The low levels of He₄H₃¹⁰⁺ as a piece of the face-centred cubic lattice

Nuclei 1–7, of charges 2, 1, 1, 2, 2, 2, 1, are fixed at (0,0,1), (0,1,0), (0,1,2), (0,2,1), (1,0,2), (1,2,2) and (2,1,2), in units of 0.8/√2. An electron in ℝ³, at distances r₁, …, r₇ from them, has H = −½Δ − 2/r₁ − 1/r₂ − 1/r₃ − 2/r₄ − 2/r₅ − 2/r₆ − 1/r₇ in atomic units. Which levels lie below −6.125, and in what order?

Bounds are rounded outwards (lower ones down, upper ones up). Gaps come from the printed bounds.

The point group C₂v makes the sites within {1,4,5,6} and {2,7} equivalent. Its 4 symmetry sectors are named here by a function that belongs to each, about the centroid, (s) being the invariant one. The second level of (s) is called 2(s). One s orbital on each of the 7 sites spans 3×(s), (y), 2×(x+z) and (y(x+z)), and the 21 p orbitals span 6×(s), 5×(y), 6×(x+z) and 4×(y(x+z)).

The table gives the distances Rᵢⱼ and, from their unrounded values, the potential of the other charges Zⱼ and ⟨H⟩ (rounded up) in each nucleus's own 1s orbital.
site | to 1 | to 2 | to 3 | to 4 | to 5 | to 6 | to 7 | Σ Zⱼ/Rᵢⱼ | 1s energy
1 | 0 | 0.8 | 0.8 | 1.13 | 0.8 | 1.39 | 1.39 | 8.93 | −10.3
2 | 0.8 | 0 | 1.13 | 0.8 | 1.39 | 1.39 | 1.6 | 9.40 | −7.38
3 | 0.8 | 1.13 | 0 | 0.8 | 0.8 | 0.8 | 1.13 | 11.8 | −8.24

By Birman–Schwinger, the levels below −(3.5)²/2 are as many as the eigenvalues above 3.5 of Σ ZᵢPᵢₙ/n, where Zᵢ is site i's charge and Pᵢₙ projects on its shell n of Sturmians (hydrogen orbitals with exponent 3.5) in the inner product of −½Δ + 6.125. Past shell N, replacing 1/n by 0 can only lower that count, and by 1/(N+1) only raise it. The larger count is finite once 11/(N+1) < 3.5, from N = 3 on. Interval arithmetic gives these numbers of levels in each sector, and of states in all:
N | (s) | (y) | (x+z) | (y(x+z)) | states | time
2 | ≥1 | ≥0 | ≥0 | ≥0 | ≥1 | 10 ms
3 | 2–5 | 1–2 | 1–2 | 0–1 | 4–10 | 50 ms
4 | 2–4 | 1 | 1 | 0–1 | 4–7 | 60 ms
6 | 4 | 1 | 1 | 1 | 7 | 0.2 s
So exactly 7 states, not counting spin, lie below −6.125.

Moving the exponent from 3.5 until a count changes encloses each level E.
level | N=4 (0.3 s) | N=8 (1.4 s) | N=11 (7.1 s) | functions | last gap/(−E)
1(s) | [−12.63, −12.19] | [−12.529, −12.488] | [−12.521, −12.503] | 953 | 0.1%
2(s) | [−8.12, −7.65] | [−8.052, −8.038] | [−8.0486, −8.0439] | 953 | 0.06%
3(s) | [−6.76, −5.69] | [−6.522, −6.484] | [−6.514, −6.501] | 953 | 0.2%
4(s) | [−6.50, −5.08] | [−6.365, −6.333] | [−6.3590, −6.3493] | 953 | 0.2%
1(y) | [−10.5, −9.3] | [−10.173, −10.088] | [−10.154, −10.118] | 851 | 0.4%
1(x+z) | [−9.74, −8.78] | [−9.541, −9.477] | [−9.528, −9.503] | 917 | 0.3%
1(y(x+z)) | [−7.82, −5.46] | [−7.29, −7.14] | [−7.253, −7.197] | 821 | 0.8%
Of 15 pairs of levels in different sectors, these columns order 11, 15 and 15. N = 11 proves 1(s) < 1(y) < 1(x+z) < 2(s) < 1(y(x+z)) < 3(s) < 4(s).

The first excitation, to 1(y), costs between 2.34 and 2.41.

With all lengths times 2, N = 11 gives 1(s) in [−7.204, −7.157], 1(y) in [−6.703, −6.617], 1(x+z) in [−6.321, −6.237], 2(s) in [−5.378, −5.343], 1(y(x+z)) in [−5.95, −5.81], 3(s) in [−5.062, −5.015] and 4(s) in [−4.563, −4.551]. So on the way 2(s) crosses 1(y(x+z)).